Three lower bounds compared for a three-term power-law potential in five dimensions

(a) A particle in five dimensions has H = −∇² + V with V = 9r² + 2r − 6/r (ħ²/2m = 1). E₀ is its lowest energy with angular momentum ℓ = 1. Bound E₀ by a solvable potential, by a factorization and by Temple's inequality.
(b) As in (a), with V = 9r² + 2r − 16/r.

Bounds are rounded outwards (lower ones down, upper ones up), and energy variances are rounded up. Gaps, percentages and ratios of misses come from the rounded numbers as printed.

(a) Writing ψ = rYf(r), with Y a spherical harmonic, makes f a radial function in 7 dimensions, with ∇²f = f″ + 6f′/r and weight r⁶.

The isotonic potential V₀ = 9r² − 26/(9r²) has levels eₙ = 3(4n + 17/3). Since
  r²(V − V₀ + 7/5) = 2r³ + 7r²/5 − 6r + 26/9 = (r − 4/5)²(2r + 221/50) + (9/50)(r − 26/45)² ≥ 0
min–max gives E₀ ≥ 17 − 7/5 = 78/5.

For real W(r), integrating ‖f′ + Wf‖² by parts gives H = A†A + U, with A = d/dr + W and U = V + div W − W², where div W = W′ + 6W/r (it is enough to treat f that vanish near r = 0). As A†A ≥ 0, E₀ ≥ inf U, and a number lies under U if the difference can be written with no negative term. With W = br + a, U = (9 − b²)r² + (2 − 2ab)r + 7b − a² + (6a − 6)/r, and inf U is largest near a = 1.00 and b = 2.69. For W = 8r/3 + 1,
  div W = 56/3 + 6/r and W² = 64r²/9 + 16r/3 + 1
  U = 17r²/9 − 10r/3 + 53/3
  U − 826/51 = 17r²/9 − 10r/3 + 25/17 = (17/9)(r − 15/17)² ≥ 0
so E₀ ≥ 826/51 > 16.196.

Let E₁ be the next level in this sector. The isotonic potential V₀ = 9r² − 4/r² has levels eₙ = 3(4n + 5). Since
  r²(V − V₀) = 2r³ − 6r + 4 = (r − 1)²(2r + 4) ≥ 0
min–max gives E₁ ≥ 27. If E₁ ≥ ρ, then (H − E₀)(H − ρ) ≥ 0, so a state of mean energy η < ρ and variance σ² gives Temple's bounds η − σ²/(ρ − η) ≤ E₀ ≤ η.

For f = φ = r² e^(−6r), (H + 36)f = (9r² + 2r + 54/r − 14/r²)φ. Averaging over the normalized φ², ⟨rⁿ⁺¹⟩/⟨rⁿ⟩ = (n + 11)/12, so ⟨1/r⁴⟩ = 144/35, ⟨1/r³⟩ = 12/5, ⟨1/r²⟩ = 8/5, ⟨1/r⟩ = 6/5, ⟨r⟩ = 11/12, ⟨r²⟩ = 11/12, ⟨r³⟩ = 143/144 and ⟨r⁴⟩ = 1001/864. Then
  (f, (H + 36)f) = ⟨9r² + 2r + 54/r − 14/r²⟩ = 33/4 + 11/6 + 324/5 − 112/5 = 3149/60
  ‖(H + 36)f‖² = ⟨81r⁴ + 36r³ + 4r² + 972r − 36 − 56/r + 2916/r² − 1512/r³ + 196/r⁴⟩ = 3003/32 + 143/4 + 11/3 + 891 − 36 − 336/5 + 23328/5 − 18144/5 + 4032/5 = 265369/96
so η = −36 + 3149/60 = 989/60 and σ² = 265369/96 − (3149/60)² < 9.77. Thus E₀ ≥ 989/60 − 9.77/(27 − 989/60) > 15.554.

So 16.196 ≤ E₀ ≤ 16.484, a gap of 2.2% of the kinetic energy (13.0). Numerically (uncertified) E₀ ≈ 16.3413. On the same scale the lower bounds 15.600, 16.196 and 15.554 miss it by 5.7%, 1.1% and 6.1%, and the upper by 1.1%. Here the factorization comes 0.7413/0.1453 ≈ 5.1 times closer than the solvable potential.

(b) The Coulomb potential V₀ = −24/r has levels eₙ = −144/(n + 3)². Since
  r(V − V₀ − 86/5) = 9r³ + 2r² − 86r/5 + 8 = (r − 7/10)²(9r + 77/40) + (507/40)(r − 97/130)² ≥ 0
min–max gives E₀ ≥ −16 + 86/5 = 6/5.

With W = br + a, U = (9 − b²)r² + (2 − 2ab)r + 7b − a² + (6a − 16)/r, and inf U is largest near a = 2.67 and b = 1.96. For W = 2r + 8/3,
  div W = 14 + 16/r and W² = 4r² + 32r/3 + 64/9
  U = 5r² − 26r/3 + 62/9
  U − 47/15 = 5r² − 26r/3 + 169/45 = 5(r − 13/15)² ≥ 0
so E₀ ≥ 47/15 > 3.13.

The isotonic potential V₀ = 9r² − 21/(4r²) has levels eₙ = 3(4n + 4). Since
  r²(V − V₀ + 11) = 2r³ + 11r² − 16r + 21/4 = 2r(r − 1/2)² + 13(r − 33/52)² + 3/208 ≥ 0
min–max gives E₁ ≥ 24 − 11 = 13.

For f = φ = e^(−9r/2), (H + 81/4)f = (9r² + 2r + 11/r)φ. Averaging over the normalized φ², ⟨rⁿ⁺¹⟩/⟨rⁿ⟩ = (n + 7)/9, so ⟨1/r²⟩ = 27/10, ⟨1/r⟩ = 3/2, ⟨r⟩ = 7/9, ⟨r²⟩ = 56/81, ⟨r³⟩ = 56/81 and ⟨r⁴⟩ = 560/729. Then
  (f, (H + 81/4)f) = ⟨9r² + 2r + 11/r⟩ = 56/9 + 14/9 + 33/2 = 437/18
  ‖(H + 81/4)f‖² = ⟨81r⁴ + 36r³ + 4r² + 198r + 44 + 121/r²⟩ = 560/9 + 224/9 + 224/81 + 154 + 44 + 3267/10 = 497807/810
so η = −81/4 + 437/18 = 145/36 and σ² = 497807/810 − (437/18)² < 25.2. Thus E₀ ≥ 145/36 − 25.2/(13 − 145/36) = 70879/58140 > 1.21.

So 3.13 ≤ E₀ ≤ 4.03, a gap of 4.9% of the kinetic energy (18.3). Numerically (uncertified) E₀ ≈ 3.480. On the same scale the lower bounds 1.20, 3.13 and 1.21 miss it by 12%, 1.9% and 12%, and the upper by 3.0%. Here the factorization comes 2.27/0.35 ≈ 6.5 times closer than Temple's inequality.